Moment hierarchy for the spin-1/2 Heisenberg model on the line graph of the sodalite net, J = (1, 1)

Spins 1/2 sit on the infinite line graph of the sodalite net (a site on each of its bonds, with two sites joined if those bonds meet). Its 3D cell has twelve sites (A1 to A12), and A6(1,0,0) is A6 shifted by (1,0,0) cells. Each cell's 36 bonds form two symmetry classes:
class 1, J₁ = 1: A1–A3, A1–A5, A1–A6, A1–A10, A2–A3, A2–A7, A2–A10, A2–A11, A3–A6(1,0,0), A3–A7(0,−1,0), A4–A7, A4–A8, A4–A9, A4–A11, A5–A9(0,−1,0), A5–A10(0,0,1), A5–A12, A6–A8(−1,−1,−1), A6–A12, A7–A8(0,0,−1), A8–A12, A9–A11(−1,0,0), A9–A12, A10–A11(−1,−1,−1) (making a connected net)
class 2, J₂ = 1: A1–A2, A1–A12, A2–A4, A3–A8(0,−1,−1), A3–A10, A4–A12, A5–A6, A5–A11(−1,−1,0), A6–A7(−1,−1,0), A7–A11, A8–A9, A9–A10(0,1,1) (making squares)
H = Σ J Sᵢ·Sⱼ counts each bond once, with ħ = 1. Bound the ground-state energy per site, e.

Bounds and proved ranges are rounded outwards (lower ends down, upper ends up), and a tiny safety margin can shift even round values. Gaps and percentages come from the printed numbers.

Let c₁, c₂ be the means of ⟨S·S⟩ over each class. Then e = 2c₁ + c₂. Squares give a first bound. Their four-spin terms cancel by S×S = iS, and an unbonded pair is given its extreme S·S.
Let S be A1's spin, and L₁ the sum over A3, A5, A6, A10 and L₂ the sum over A2, A12. For U = −3S − 0.5 L₁ − 0.5 L₂ + iS×(L₁ + L₂) and V = 1.5 + S·(L₁ + L₂),
  0 ≤ U†·U + V² = 9 + 10S·L₁ + 10S·L₂ + L₁² + 2L₁·L₂ + L₂².
On average S·L₁ = 4c₁, S·L₂ = 2c₂, L₁² ≤ 5 + 4c₂, L₁·L₂ ≤ 1 + 4c₁ and L₂² ≤ 2, so 48c₁ + 24c₂ ≥ −18.
Multiplying by 1/24 gives e ≥ −0.7500.

Any state bounds e from above. These repeat a unit along the given cell vectors, perhaps with commuting or disjoint gates on top, so that interval arithmetic can evaluate them on the infinite lattice.
optimized unit | repeated by | e ≤
twelve unentangled spins | (1,0,0) (0,1,0) (0,0,1) | −0.25 + 10⁻⁶
twelve spins with 36 commuting gates exp(−iθSᶻSᶻ), one a bond, in local axes | (1,0,0) (0,1,0) (0,0,1) | −0.4331
one 12-site cluster | (1,0,0) (0,1,0) (0,0,1) | −0.4197
one 12-site cluster joined by two 4-site gates | (1,0,0) (0,1,0) (0,0,1) | −0.4954

The matrix ⟨P†Q⟩ over any list of operators is positive semidefinite in every state. A ground state averaged over symmetries keeps its energy, so entries can be equated under translations and 48 point operations, and many vanish or coincide by spin symmetries and time reversal. Optimizing over the remaining entries, or moments, is a semidefinite program, whose dual certificate is verified in interval arithmetic. The list is centred on A1, with 1 included, and reach is the sum of an operator's sites' distances from the centre, in bonds. For example, with A1, A3, A2 as sites 0 to 2, the matrix's real part, summed over components, includes
P \ Q | S₀ | S₁ | S₂ | iS₀×S₁ | iS₀×S₂
S₀ | 3/4 | c₁ | c₂ | −c₁ | −c₂
S₁ | c₁ | 3/4 | c₁ | c₁ | 0
S₂ | c₂ | c₁ | 3/4 | 0 | c₂
iS₀×S₁ | −c₁ | c₁ | 0 | 3/8 − (1/2)c₁ | (1/2)c₁
iS₀×S₂ | −c₂ | 0 | c₂ | (1/2)c₁ | 3/8 − (1/2)c₂

rung | operators added (how many) | moments | e ≥ | relative gap to −0.4954 | uncertified c₁, c₂ | seconds
1 | Sᵢ to reach 1 (7) | 6 | −0.7501 | 51% | −0.25, −0.25 | <0.1
2 | Sᵢ to reach 3 (62) | 69 | −0.7501 | 51% | −0.26, −0.23 | <0.1
3 | Sᵢ·Sⱼ on bonds to reach 4 (50) | 174 | −0.6354 | 28% | −0.21, −0.21 | 0.1
4 | Sᵢ×Sⱼ on bonds to reach 4 (50) | 374 | −0.5697 | 15% | −0.18, −0.21 | 0.3
5 | rank-2 SᵢSⱼ on bonds to reach 4 (50) | 374 | −0.5697 | 15% | −0.18, −0.21 | 0.3
6 | products of spins two steps apart to reach 2 (78) | 778 | −0.5672 | 14% | −0.18, −0.22 | 1
7 | three-spin products to reach 3 (140) | 1329 | −0.5334 | 7.7% | −0.11, −0.32 | 5
8 | Sᵢ·Sⱼ on bonds to reach 6 (142); Sᵢ×Sⱼ on bonds to reach 6 (142); rank-2 SᵢSⱼ on bonds to reach 6 (142); products of spins two steps apart to reach 3 (198) | 4011 | −0.5325 | 7.5% | −0.11, −0.32 | 53
Rank 2 is the symmetric traceless part of the tensor product, and pairs two steps apart get all three products. Three-spin products live on connected triples, as Sᵢ(Sⱼ·Sₖ) and Sᵢ·(Sⱼ×Sₖ).

Starting from rung 7's −0.5334, each group of operators is either dropped or extended by one shell, and the extensions' gains were used to choose rung 8:
operators | e ≥ if dropped | next reach (how many) | moments | e ≥ if extended
Sᵢ | −0.5355 | 4 (126) | 2100 | −0.5334
Sᵢ·Sⱼ on bonds | −0.5339 | 5 (94) | 1593 | −0.5333
Sᵢ×Sⱼ on bonds | −0.5407 | 5 (94) | 1855 | −0.5331
rank-2 SᵢSⱼ on bonds | −0.5334 | 5 (94) | 2119 | −0.5334
products of spins two steps apart | −0.5336 | 3 (198) | 2154 | −0.5330
three-spin products | −0.5672 | not run | – | –
Dropping three-spin products costs most, 0.0338 or 89% of that rung's gap. Adding Sᵢ·Sⱼ on bonds gained 0.1147 at first, but only 0.0005 of that is lost by dropping them now.

Rung 8 raises the −0.7500 worked out above to −0.5325, with a separate certificate that isn't printed. So −0.5325 ≤ e ≤ −0.4954, which is 0.2454 to 0.2825 below the unentangled state's −0.25. Diagonalizing 12 sites with periods (1,0,0) (0,1,0) (0,0,1) gives an uncertified −0.5372, which the lower bound rules out for the infinite lattice. Minimizing and maximizing a mean under rung 7 and e ≤ −0.4954 bounds it too.
symmetry-averaged mean | rung 8, uncertified | best trial state | proved range
c₁ | −0.108 | −0.005 | −0.339 to 0.003
c₂ | −0.316 | −0.485 | −0.501 to 0.183
S·S on A1–A4 (2 steps) | 0.120 | not run | ≥ −0.306
S·S on A1–A7 (2 steps) | 0.032 | not run | −0.155 to 0.128
S·S on A1–A4(0,−1,0) (3 steps) | −0.003 | not run | ≥ −0.399
S·S on A1–A7(0,0,1) (3 steps) | −0.014 | not run | ≥ −0.276
S·S on A1–A1(0,1,0) (4 steps) | −0.001 | not run | not run

At other values of the spin S, rung 7 and a state with commuting gates, its repeating unit and angles chosen afresh for each row, give these bounds, beside the rung's uncertified means, all divided by S²:
S | e/S² ≥ | e/S² ≤ | relative gap | c₁ | c₂ | S·S on A1–A4
1 | −1.5933 | −1.3534 | 18% | −0.39 | −0.81 | 0.39
3/2 | −1.4011 | −1.2318 | 14% | −0.34 | −0.71 | 0.38
2 | −1.3035 | −1.1722 | 11% | −0.32 | −0.66 | 0.37
5/2 | −1.2443 | −1.1370 | 9.4% | −0.31 | −0.63 | 0.37
3 | −1.2046 | −1.1136 | 8.2% | −0.30 | −0.61 | 0.38